Weighted cluster bounds for the ionic t–V model on a two-dimensional net with four-rings and six sites per cell at n = 3/4

Spinless fermions move on an infinite two-dimensional lattice with sites A, B, C, D, E and F in each cell. Each cell's bonds, with the far end's cell offset in brackets, are of five types:
  α: A–B, D–E
  β: A–C, E–C(1,1)
  γ: B–F, D–F
  δ: C–F, F–C(1,1)
  ζ: F–C(1,0), F–C(0,1)
Coordination numbers are 2 for A, B, D and E, and 6 for C and F.

  H = Σ_bonds [−t T_ij + V n_i n_j] + Σ_sites ε n_i,

with T_ij = c†_i c_j + h.c. and n_i = c†_i c_i. Here t = 1 and V = 2; ε = 1 on A, E and F; ε = −1 on B, C and D. There are n = 3/4 fermions per site, or 9/2 per cell, and e is the ground-state energy per site. How well do clusters of 2 to 14 sites bound e from below?

Bounds are rounded outwards (lower ones down, upper ones up), and levels are rounded down unless marked “about”; a tiny safety margin can shift even round values. Gaps and percentages come from the printed numbers.

Single bonds. Sharing each site's terms equally among its bonds writes H − μ Σ n_i, with μ = 7, as a sum of two-site operators h.
  α, 2 per cell (1 = A, 2 = B): h = −T_12 + 2 n_1 n_2 − 3 n_1 − 4 n_2. With N = 0 to 2 fermions the lowest levels are 0, −3.5 − 0.5√5 ≥ −4.6181 and −5.
  β, 2 per cell (1 = A, 2 = C): h = −T_12 + 2 n_1 n_2 − 3 n_1 − (4/3) n_2. The levels are 0, −13/6 − (1/6)√61 ≥ −3.4684 and −7/3.
  γ, 2 per cell (1 = B, 2 = F): h = −T_12 + 2 n_1 n_2 − 4 n_1 − n_2. The levels are 0, −2.5 − 0.5√13 ≥ −4.3028 and −3.
  δ, 2 per cell (1 = C, 2 = F): h = −T_12 + 2 n_1 n_2 − (4/3) n_1 − n_2. The levels are 0, −7/6 − (1/6)√37 ≥ −2.1805 and −1/3.
  ζ, 2 per cell (1 = F, 2 = C): h = −T_12 + 2 n_1 n_2 − n_1 − (4/3) n_2. The levels are 0, −7/6 − (1/6)√37 ≥ −2.1805 and −1/3.
A cell has ⟨Σ n_i⟩ = 4.5, so e ≥ [2 × (−5) + 2 × (−3.4684) + 2 × (−4.3028) + 2 × (−2.1805) + 2 × (−2.1805) + 7 × 4.5]/6 ≥ −0.4608.

Upper bounds come from trial states. Uncorrelated sites, filled at random so as to minimize just the on-site terms, have energy 17/12. A Hartree–Fock state with about equal densities on equivalent sites gives e ≤ 0.5643. Separate strips holding 9/10 of the bonds, in matrix-product states of bond dimension 50, give e ≤ 0.6001. A gap is the distance from a lower bound to 0.5643, relative to the energy 17/12 − 0.5643 ≈ 0.8524 gained over the uncorrelated sites.

Anderson's clusters. Averaging a ground state over the lattice's symmetries keeps its energy and gives equivalent terms equal means. The equivalent sites are A ~ E and B ~ D. So if a cluster operator h has the same total coefficient, for each type of term, as one cell of H − μ Σ n_i, then 6e − 4.5μ = ⟨h⟩, which is at least the lowest level λ of h over all sectors of particle number. Each bound has its own best μ, and a cluster's means refer to a mixture of the lowest states of h with the right density. Several clusters (I, II, …) may share h, and then their λ add. In equal sharing, each of them counts once for every symmetric copy that it has per cell. The table gives the lower bound on e when each total is shared equally, and when the shares are optimized. Sites are named by position, so B10 is site B of cell (1,0).
row | sites | shape | bonds | largest sector | equal weights | optimized | gap | seconds
(a) | A00 B00 C00; B00 C00 F00; B00 F00 C01 | path; path; path | 1α 1β; 1γ 1δ; 1γ 1ζ | 3 | −0.3288 | −0.0455 | 72% | <0.1
(b) | A00 B00 C00 F00; F00 C01 F01 C11 | 4-ring; 4-ring | 1α 1β 1γ 1δ; 2δ 2ζ | 6 | 0.0180 | 0.3322 | 27% | <0.1
(c) | A00 B00 C00 F00; A00 B00 F00 C01 | 4-ring; path | 1α 1β 1γ 1δ; 1α 1γ 1ζ | 6 | −0.2297 | 0.1349 | 50% | <0.1
(d) | A00 B00 C00 F00 C01 | 4-ring, one dangling site | 1α 1β 1γ 1δ 1ζ | 10 | 0.1878 | 0.3056 | 30% | <0.1
(e) | D00 E00 F00 C01 F01 C11 | two 4-rings | 1α 1β 1γ 2δ 2ζ | 20 | 0.2016 | 0.4191 | 17% | <0.1
(f) | A00 B00 C00 D00 F00 C01 | 4-ring, two dangling sites | 1α 1β 2γ 1δ 1ζ | 20 | 0.1902 | 0.3149 | 29% | <0.1
(g) | D00 E00 F00 A01 C01 F01 C11 | two 4-rings, one dangling site | 1α 2β 1γ 2δ 2ζ | 35 | 0.2711 | 0.4267 | 16% | 0.1
(h) | A00 B00 C00 D00 E00 F00 C01 | 4-ring, three dangling sites | 2α 1β 2γ 1δ 1ζ | 35 | 0.0502 | 0.3189 | 29% | 0.1
(i) | D00 E00 F00 A01 B01 C01 F01 C11 | three 4-rings | 2α 2β 2γ 2δ 2ζ | 70 | 0.4298 | 0.4298 | 16% | <0.1
(j) | A00 B00 C00 D00 F00 C01 C10 C11 | 4-ring, four dangling sites | 1α 1β 2γ 2δ 2ζ | 70 | 0.0214 | 0.4828 | 9.6% | 0.1
(k) | B00 D00 E00 F00 A01 B01 C01 F01 C11 | three 4-rings, one dangling site | 2α 2β 3γ 2δ 2ζ | 126 | 0.4210 | 0.4400 | 15% | 0.2
(l) | A00 B00 C00 D00 E00 F00 C01 C10 C11 | two 4-rings, two dangling sites | 2α 2β 2γ 2δ 2ζ | 126 | 0.2775 | 0.4889 | 8.8% | 0.1
(m) | D00 E00 F00 C01 F01 A11 B11 C11 F11 C12 | four 4-rings | 2α 2β 2γ 4δ 3ζ | 252 | 0.1287 | 0.4467 | 14% | 0.2
(n) | A00 B00 C00 D00 E00 F00 C01 C10 A11 C11 | two 4-rings, three dangling sites | 2α 3β 2γ 2δ 2ζ | 252 | 0.2463 | 0.4972 | 7.9% | 0.3
(o) | D00 E00 F00 A01 B01 C01 D01 E01 F01 C11 F11 C12 | five 4-rings | 3α 3β 3γ 4δ 3ζ | 924 | 0.3640 | 0.4708 | 11% | 1
(p) | A00 B00 C00 D00 E00 F00 C01 C10 A11 B11 C11 F11 | three 4-rings, two dangling sites | 3α 3β 3γ 3δ 2ζ | 924 | 0.1741 | 0.5043 | 7.0% | 1
(q) | F00 C01 F01 C10 F10 A11 B11 C11 F11 C12 F12 C21 F21 C22 | seven 4-rings | 1α 1β 1γ 9δ 8ζ | 3432 | −0.0890 | 0.4972 | 7.9% | 6
(r) | A00 B00 C00 D00 E00 F00 C01 F01 C10 F10 A11 B11 C11 F11 | five 4-rings | 3α 3β 3γ 5δ 4ζ | 3432 | 0.2023 | 0.5295 | 4.1% | 10
With equal weights (h), (j), (k), (l), (m), (n), (o), (p), (q) and (r) each lose to some smaller cluster. Optimized, (j) with 8 sites beats every equal-weight row. At equal size, optimized (j) beats (i), (l) beats (k), (n) beats (m), (p) beats (o) and (r) beats (q) despite having fewer bonds.

Number the sites as listed, from 1. Row (a) has bonds α 12, β 13 in I, γ 13, δ 23 in II and γ 12, ζ 23 in III. Its optimized weights, at μ = 6.63, round to
  h on I = −2 T_12 − 2 T_13 + 4 n_1 n_2 + 4 n_1 n_3 − 11.26 n_1 − 11.02 n_2 − 5.48 n_3.
  h on II = −1.02 T_13 − 2 T_23 + 1.14 n_1 n_3 + 4 n_2 n_3 − 0.77 n_1 − 0.51 n_2 − 1.39 n_3.
  h on III = −0.98 T_12 − 2 T_23 + 2.86 n_1 n_2 + 4 n_2 n_3 − 3.47 n_1 − 1.64 n_3 − 4.24 n_2.
With 0, 1, 2, … fermions the lowest levels are about 0.00, −13.43, −19.764, −19.760 on I; 0.00, −3.261, −3.260, 2.47 on II; 0.00, −5.67, −7.085, −2.49 on III. The proved minima give e ≥ [−19.7644 − 3.2615 − 7.0846 + 6.63 × 4.5]/6 ≥ −0.0460. A separate certificate, not shown, has less rounded coefficients, and its own minima over all particle numbers give −0.0455.

Row (b) has bonds α 12, β 13, γ 24, δ 34 in I and δ 14 23, ζ 12 34 in II. Its optimized weights, at μ = 6.1, round to
  h on I = −2 T_12 − 2 T_13 − 2 T_24 + 0.12 T_34 + 4 n_1 n_2 + 4 n_1 n_3 + 4 n_2 n_4 + 2.01 n_3 n_4 − 10.2 n_1 − 14.2 n_2 − 5.99 n_3 − 4.82 n_4.
  h on II = −2.12(T_14 + T_23)/2 − 2(T_12 + T_34)/2 + 1.99(n_1 n_4 + n_2 n_3)/2 + 4(n_1 n_2 + n_3 n_4)/2 − 1.11(n_2 + n_4)/2 − 0.28(n_1 + n_3)/2.
The levels are about 0.00, −15.41, −23.001, −23.004, −21.20 on I; 0.00, −2.418, −2.454, −0.12, 4.60 on II. The proved minima give e ≥ [−23.0037 − 2.4537 + 6.1 × 4.5]/6 = 0.3321. A separate certificate with less rounded coefficients gives 0.3322.

Row (e) has bonds α 12, β 26, γ 13, δ 36 45, ζ 34 56. Its optimized weights, at μ = 6.18, round to
  h = −2 T_12 − 2 T_26 − 2 T_13 − 1.43 T_36 − 0.57 T_45 − 1.48 T_34 − 0.52 T_56 + 4 n_1 n_2 + 4 n_2 n_6 + 4 n_1 n_3 + 3.25 n_3 n_6 + 0.75 n_4 n_5 + 1.94 n_3 n_4 + 2.06 n_5 n_6 − 10.36 n_2 − 14.36 n_1 − 0.69 n_4 − 6.49 n_6 − 3.73 n_3 − 1.45 n_5.
The levels are about 0.00, −15.59, −23.42, −25.294, −25.296, −23.95, −17.08. The proved minimum gives e ≥ [−25.2962 + 6.18 × 4.5]/6 ≥ 0.4189. A separate certificate with less rounded coefficients gives 0.4191.

Row (l) has bonds α 12 45, β 13 59, γ 26 46, δ 36 69, ζ 67 68. In its certificate, at μ = 6.45, h is the sum over rows of the coefficient times the average of the operators.
operators | equal share | mean at equal shares (uncertified) | optimized coefficient, rounded
n_i on C, total −7.45:
  n_3, n_9 | 1/2 | 0.13 | −6.12
  n_7, n_8 | 1/2 | 0.87 | −1.33
The terms that leave no choice add −2(T_12 + T_45)/2 − 2(T_13 + T_59)/2 − 2(T_26 + T_46)/2 − 2(T_36 + T_69)/2 − 2(T_67 + T_68)/2 + 4(n_1 n_2 + n_4 n_5)/2 + 4(n_1 n_3 + n_5 n_9)/2 + 4(n_2 n_6 + n_4 n_6)/2 + 4(n_3 n_6 + n_6 n_9)/2 + 4(n_6 n_7 + n_6 n_8)/2 − 10.9(n_1 + n_5)/2 − 14.9(n_2 + n_4)/2 − 5.45 n_6.
The levels are about 0.00, −8.65, −16.30, −20.26, −24.13, −26.092, −26.052, −26.090, −26.089, −18.70. The proved minimum gives e ≥ [−26.0922 + 6.45 × 4.5]/6 = 0.4888. A separate certificate with less rounded coefficients gives 0.4889. Equal weights let ⟨n_7⟩ exceed ⟨n_3⟩ by 0.74, and the optimum brings both to about 0.55.

Reweighting (l) gains 0.2114, or 74% of its gap at equal weights.

The gap 0.0754 of (l) splits among the terms of H by the difference of their uncertified means:
term | coefficient per site | mean in the bound | in the best trial state | part of the gap
T_ij on α bonds | −1/3 | 0.07574 | 0.07837 | −0.0009
T_ij on β bonds | −1/3 | 0.52674 | 0.31859 | 0.0694
T_ij on γ bonds | −1/3 | 0.16582 | 0.19581 | −0.0100
T_ij on δ bonds | −1/3 | 0.35648 | 0.20496 | 0.0505
T_ij on ζ bonds | −1/3 | 0.43306 | 0.21559 | 0.0725
n_i n_j on α bonds | 2/3 | 0.81990 | 0.80299 | −0.0113
n_i n_j on β bonds | 2/3 | 0.38387 | 0.64664 | 0.1752
n_i n_j on γ bonds | 2/3 | 0.30243 | 0.06618 | −0.1575
n_i n_j on δ bonds | 2/3 | 0.08438 | 0.05279 | −0.0211
n_i n_j on ζ bonds | 2/3 | 0.05346 | 0.05167 | −0.0012
n_i on A and E | 1/3 | 0.83573 | 0.81925 | −0.0055
n_i on B and D | −1/3 | 0.98319 | 0.98203 | 0.0004
n_i on C | −1/6 | 0.54687 | 0.82028 | −0.0456
n_i on F | 1/6 | 0.31529 | 0.07715 | −0.0397
These approximate parts add up to 0.0752.

Result: 0.5295 ≤ e ≤ 0.5643, a gap of 4.1%. The lower bound comes from row (r), by a separate certificate that is not shown.